An organic radical with 12 nuclei, in a field

An electron spin 1/2 has H = 200 Sᶻ + Σ A S·I (model values, MHz) with 1 × ¹⁴N (I = 1, A = 24), 3 × ²H (I = 1, A = 4), 4 × ¹⁹F (I = 1/2, A = 2) and 4 × ²H (I = 1, A = −5). Bound the lowest energy E at M = Sᶻ + Σ Iᶻ = −15/2, −1/2 and 7/2.

Bounds are rounded outwards (lower ones down, upper ones up), and the pieces' minima and the coefficients in Hψ/ψ are rounded down. Gains and percentages come from the printed bounds.

A star of bonds has no sign problem, so by Perron–Frobenius each group's total spin K is maximal in the lowest state, K = (1, 3, 2, 4). Give each a piece A S·K + βSᶻ − μm, with m = Sᶻ + Kᶻ. These sum to H − μM if Σβ = 200 + 3μ, and then E ≥ μM + the sum of their minima. Their lower Breit–Rabi levels are −A/4 − μm − ½√(A²(K+½)² + 2Aβm + β²), or AK/2 ± β/2 − μm in the stretched states m = ±(K+½). With μ = 0, β = (148, 36, 16, 0) gives E ≥ −87.781 − 24.516 − 10.209 − 10.000 = −132.506 at every M.

Barta's bound is E ≥ min Hψ/ψ for any ψ > 0, with the off-diagonal elements made negative. View a group as 2K qubits with n up, and take ψ = Π zⁿ. To the diagonal energy, flip-flops add −Σ|A|z(2K − n)/2 with the electron up, and −Σ|A|n/(2z) with it down.

M = −15/2. The basis state Sᶻ = −1/2, Kᶻ = (1, −2, −2, −4) gives E ≤ −(200 + 24×1 − 4×2 − 2×2 + 5×4)/2 = −116. With μ = −2.5 the minima are:
  A = 24, β = 145.9, at m = 1/2: −6 + 1.25 − ½√(36² + 3501.6 + 145.9²) ≥ −85.504
  A = 4, β = 54.9, at m = −5/2: −1 − 6.25 − ½√(14² − 1098 + 54.9²) ≥ −30.229
  A = 2, β = 4.2, at m = −5/2 (stretched): 2 − 2.1 − 6.25 ≥ −6.350
  A = −5, β = −12.5, at m = −9/2 (stretched): −10 + 6.25 − 11.25 ≥ −15.000
So E ≥ −85.504 − 30.229 − 6.350 − 15.000 + 18.75 = −118.333. With z = (6.8, 2.7, 0.57, 0.48), Hψ/ψ is at least:
  electron up, Σn = 2: −117.48 + 93.6n₁ + 7.4n₂ + 1.57n₃ − 1.3n₄, least at (0, 0, 0, 2): −120.08
  electron down, Σn = 3: −90 − 13.765n₁ − 2.741n₂ − 2.755n₃ − 2.709n₄, least at (2, 0, 1, 0): −120.285
So E ≥ −120.285 by Barta. Diagonalizing 29 states certifies [−117.46025, −117.46024], with ⟨Kᶻ⟩ ≈ (0.99, −2.00, −2.00, −4.00).

M = −1/2. The basis state Sᶻ = −1/2, Kᶻ = (1, 3, 0, −4) gives E ≤ −(200 + 24×1 + 4×3 + 5×4)/2 = −128. With μ = −1 the minima are:
  A = 24, β = 144.8, at m = 1/2: −6 + 0.5 − ½√(36² + 3475.2 + 144.8²) ≥ −85.716
  A = 4, β = 35.4, at m = 5/2: −1 + 2.5 − ½√(14² + 708 + 35.4²) ≥ −21.723
  A = 2, β = 23.5, at m = −1/2: −0.5 − 0.5 − ½√(5² − 47 + 23.5²) ≥ −12.514
  A = −5, β = −6.7, at m = −9/2 (stretched): −10 + 3.35 − 4.5 ≥ −11.150
So E ≥ −85.716 − 21.723 − 12.514 − 11.150 + 0.5 = −130.603. With z = (5.36, 5.36, 4.38, 1), Hψ/ψ is at least:
  electron up, Σn = 9: −140.48 + 76.32n₁ + 12.72n₂ + 5.38n₃, least at (0, 0, 1, 8): −135.1
  electron down, Σn = 10: −90 − 14.239n₁ − 2.374n₂ − 1.229n₃, least at (2, 6, 2, 0): −135.18
So E ≥ −135.18 by Barta. Diagonalizing 191 states certifies [−129.32115, −129.32114], with ⟨Kᶻ⟩ ≈ (0.99, 2.99, 0.003, −4.00).

M = 7/2. The basis state Sᶻ = −1/2, Kᶻ = (1, 3, 2, −2) gives E ≤ −(200 + 24×1 + 4×3 + 2×2 + 5×2)/2 = −125. With μ = 2 the minima are:
  A = 24, β = 112, at m = 1/2: −6 − 1 − ½√(36² + 2688 + 112²) ≥ −71.281
  A = 4, β = 26, at m = 5/2: −1 − 5 − ½√(14² + 520 + 26²) ≥ −24.655
  A = 2, β = 12, at m = 3/2: −0.5 − 3 − ½√(5² + 72 + 12²) ≥ −11.263
  A = −5, β = 56, at m = −5/2: 1.25 + 5 − ½√(22.5² + 1400 + 56²) ≥ −29.255
So E ≥ −71.281 − 24.655 − 11.263 − 29.255 + 7 = −129.454. With z = (5.59, 7.37, 15.7, 7.7), Hψ/ψ is at least:
  electron up, Σn = 13: −349.4 + 79.08n₁ + 16.74n₂ + 16.7n₃ + 16.75n₄, least at (0, 6, 4, 3): −131.91
  electron down, Σn = 14: −90 − 14.147n₁ − 2.272n₂ − 1.064n₃ + 2.175n₄, least at (2, 6, 4, 2): −131.832
So E ≥ −131.91 by Barta. Diagonalizing 134 states certifies [−126.71177, −126.71176], with ⟨Kᶻ⟩ ≈ (0.99, 3.00, 2.00, −1.99).

Each bound's distance from the upper end of E's enclosure, relative to that end's gain below the basis state. The last two bounds optimize a log ψ that is quadratic in the n's:
M | gain | pieces | Barta | quadratic, lower | quadratic, upper
−15/2 | 1.46024 | 60% | 193% | −117.61 (10%) | −117.46007 (0.012%)
−1/2 | 1.32114 | 97.0% | 443% | −129.46 (11%) | −129.32089 (0.019%)
7/2 | 1.71176 | 160% | 304% | −127.20 (29%) | −126.71149 (0.016%)